Exactly solvable pieces for the mixed-spin (2, 1/2) Heisenberg model on a planar tiling (3.4³; 4³.6), J = (1/4, 1/4, 1)

Spins 2 (A sites) and 1/2 (B sites) sit on an infinite planar tiling with the polygons (3.4³; 4³.6) around its vertices. Its 2D cell has twelve sites (A1 to A6, B1 to B6), and B2(0,−1) is B2 shifted by (0,−1) cells. Each cell's 24 bonds form three symmetry classes:
class 1, J₁ = 1/4: A1–B2(0,−1), A1–B6, A2–B1, A2–B4, A3–B3, A3–B5(−1,1), A4–B1, A4–B4, A5–B2, A5–B6(0,1), A6–B3(1,−1), A6–B5 (making squares)
class 2, J₂ = 1/4: B1–B2, B1–B3, B2–B3, B4–B5, B4–B6, B5–B6 (making triangles)
class 3, J₃ = 1: A1–A2, A1–A6(−1,0), A2–A3, A3–A5(−1,0), A4–A5, A4–A6 (making hexagons)
H = Σ J Sᵢ·Sⱼ counts each bond once, with ħ = 1. Bound the ground-state energy per site, e.

Decimal bounds are rounded outwards (lower ones down, upper ones up). Gaps and percentages come from the printed numbers.

Let cₖ be the mean of ⟨S·S⟩ over class k. The classes have 1, 1/2 and 1/2 bonds per site, so e = (1/4)c₁ + (1/8)c₂ + (1/2)c₃. An operator inequality on a small piece, averaged over its symmetry copies, constrains c₁, c₂ and c₃ in any state. Minimizing e under such constraints gives a lower bound. A piece's sites are numbered as listed, and a sum of spins shares its letter with its quantum number.

Single bonds allow −3/2 ≤ c₁ ≤ 1 for spins 1/2 and 2, −3/4 ≤ c₂ ≤ 1/4 for spins 1/2 and 1/2 and −6 ≤ c₃ ≤ 4 for spins 2 and 2, so e ≥ −111/32, with the optimum c = (−3/2, −3/4, −6).

Stars.
(a) On the two-arm star {B1, B2, B3}, K = S₂+S₃ and T = S₁+K give S₁·K = (1/2)T(T+1) − (1/2)K(K+1) − 3/8, with minimum −1 at (K, T) = (1, 1/2) (next 0 at (0, 1/2), then 1/2 at (1, 3/2)). Its two bonds of class 2 give 2c₂ ≥ −1, which the last optimum's −3/2 violates.
(b) On the three-arm star {A1, B6, A2, A6(−1,0)}, K = S₂+S₃+S₄ and T = S₁+K give S₁·K = (1/2)T(T+1) − (1/2)K(K+1) − 3, with minimum −11 at (K, T) = (9/2, 5/2) (next −9 at (7/2, 3/2), then −15/2 at (9/2, 7/2)). Its bonds 1–2 (class 1) and 1–3, 1–4 (class 3) give c₁ + 2c₃ ≥ −11, which the last optimum's −27/2 violates.
By (a) and (b), e = (1/16)(2c₂) + (1/4)(c₁ + 2c₃) ≥ −1/16 − 11/4 = −45/16, now at c = (−1, −1/2, −5).

Simplices.
(c) On the triangle {B1, B2, B3}, T = S₁+S₂+S₃ gives S₁·S₂ + S₁·S₃ + S₂·S₃ = (1/2)T(T+1) − 9/8, with minimum −3/4 at T = 1/2 (next 3/4 at 3/2). Its three bonds of class 2 give 3c₂ ≥ −3/4, which the last optimum's −3/2 violates.
By (b) and (c), e = (1/4)(c₁ + 2c₃) + (1/24)(3c₂) ≥ −11/4 − 1/32 = −89/32, now at c = (−1, −1/4, −5).

Complete multipartite pieces.
(d) On the square {B4, A1, B6, A2} (opposite corners first), K = S₁+S₂, L = S₃+S₄ and T = K+L give K·L = (1/2)T(T+1) − (1/2)L(L+1) − (1/2)K(K+1), with minimum −35/4 at (K, L, T) = (5/2, 5/2, 0) (next −31/4 at (5/2, 5/2, 1)). Its bonds 1–4, 2–3 (class 1), 1–3 (class 2) and 2–4 (class 3) give 2c₁ + c₂ + c₃ ≥ −35/4, which the last optimum's −29/4 satisfies.
They gain nothing, as c = (−1, −1/4, −5) still satisfies both inequalities kept for these pieces. The other is 4c₁ ≥ −5, from equal weights on the square {B6, B2(0,−1), A1, A5(0,−1)} (opposite corners first).

Pieces with weighted inner bonds gain nothing, as c = (−1, −1/4, −5) still satisfies all 5 inequalities kept for these pieces, which aren't listed here.

Trial states give upper bounds.
Point the spins in a plane, with A1 at 0°, A2 at 180°, A3 at 0°, A4 at 120°, A5 at 300°, A6 at 300°, B1 at 330°, B2 at 90°, B3 at 210°, B4 at 330°, B5 at 90°, B6 at 210°, and turn them by 120° and 240° per cell along the two axes. Then c₁ = cos 150°, c₂ = (1/4)cos 120° and c₃ = 4cos 180°, so e ≤ −2.2321.
Put A2, A5, A6, B3 and B6 down and A1, A3, A4, B1, B2, B4 and B5 up, reversing with each step along the second axis. Then 10 of 12, 4 of 6 and 6 of 6 bonds are antiparallel, so c = (−2/3, −1/12, −4) and e ≤ −209/96 < −2.1770.
On each antiparallel bond of class 2 or 3, with i up and j down, now apply exp(−2iθ SˣᵢSʸⱼ), and write s = sin θ, u = cos θ. These gates commute, and a partner of spin S shortens a site's mean spin by u^(2S). Summing 2S over a site's partners gives m = 8 (A1, A2, A3, A4, A5, A6), 1 (B1, B2, B4, B5) and 2 (B3, B6). With g = uᵐ⁻¹, a gated bond's ⟨S·S⟩ is multiplied by gᵢgⱼ + s(gᵢ + gⱼ), and any other's by u^(2S) for each partner that its ends don't share:
  c₁ = −(1/3)u⁹ − (1/3)u¹⁰
  c₂ = 1/12 − (1/6)u − (1/6)s − (1/6)su
  c₃ = −4u¹⁴ − 8su⁷
At s = 0.13, c ≈ (−0.6148, −0.1251, −4.5299) and e ≤ −2.4342.

Each row keeps the pieces above it, except in the last column. Gaps run from the exact fractions above to the −2.4342 of the gated state, relative to its magnitude.
pieces added | inequalities kept for these pieces (the strongest for each left side) | e ≥ | gap | e ≥ from these and single bonds
single bonds | 6 | −3.4688 | 43% | −3.4688
stars | 9 | −2.8125 | 16% | −2.8125
simplices | 1 | −2.7813 | 14% | −3.4063
complete multipartite pieces | 2 | −2.7813 | 14% | −3.3438
pieces with weighted inner bonds | 5 | −2.7813 | 14% | −3.3688
The last column also rests on:
  4c₁ + 5c₂ ≥ −23/4, from weights 2 (1–2, 1–3, 1–4, 1–5) and 1 (4–5) on the 5-site piece {B1, A2, A4, B2, B3}
  for simplices, e = (1/4)c₁ + (1/2)c₃ + (1/24)(3c₂) ≥ −3/8 − 3 − 1/32 = −109/32
  for complete multipartite pieces, e = (3/8)c₃ + (1/8)(2c₁ + c₂ + c₃) ≥ −9/4 − 35/32 = −107/32
  for pieces with weighted inner bonds, e = (3/20)c₁ + (1/2)c₃ + (1/40)(4c₁ + 5c₂) ≥ −9/40 − 3 − 23/160 = −539/160
Of the inequalities kept in all rows together, eleven aren't printed above, as no bound in the table needs them.

So −2.7813 ≤ e ≤ −2.4342. The gated state leaves slack 1.3254 in (b) and 0.3747 in (c). Multiplied by 1/4 and 1/24, that is 95.5% and 4.5% of the gap of 0.3471. With e ≤ −2.4342, single bonds and the lettered inequalities force c₂ ≥ −0.250; c₃ ≤ −4.055. Separable pairs have c₃ ≥ −4, so there are entangled bonds in class 3.

Varying J₁ alone also uses:
  2c₃ ≥ −10, from equal weights on the two-arm star {A1, A2, A6(−1,0)}
  2c₁ ≥ −5/2, from equal weights on the two-arm star {B1, A2, A4}
  2c₁ + 2c₃ ≥ −12, from equal weights on the four-arm star {A1, B6, B2(0,−1), A2, A6(−1,0)}
  4c₁ + 5c₂ ≥ −23/4, as above
The bound is then a broken line:
J₁ | optimal c | e ≥
0 to 1/2 | (−1, −1/4, −5) | −81/32 − J₁
1/2 to 3/5 | (−9/8, −1/4, −39/8) | −79/32 − (9/8)J₁
3/5 to 2 | (−5/4, −3/20, −19/4) | −383/160 − (5/4)J₁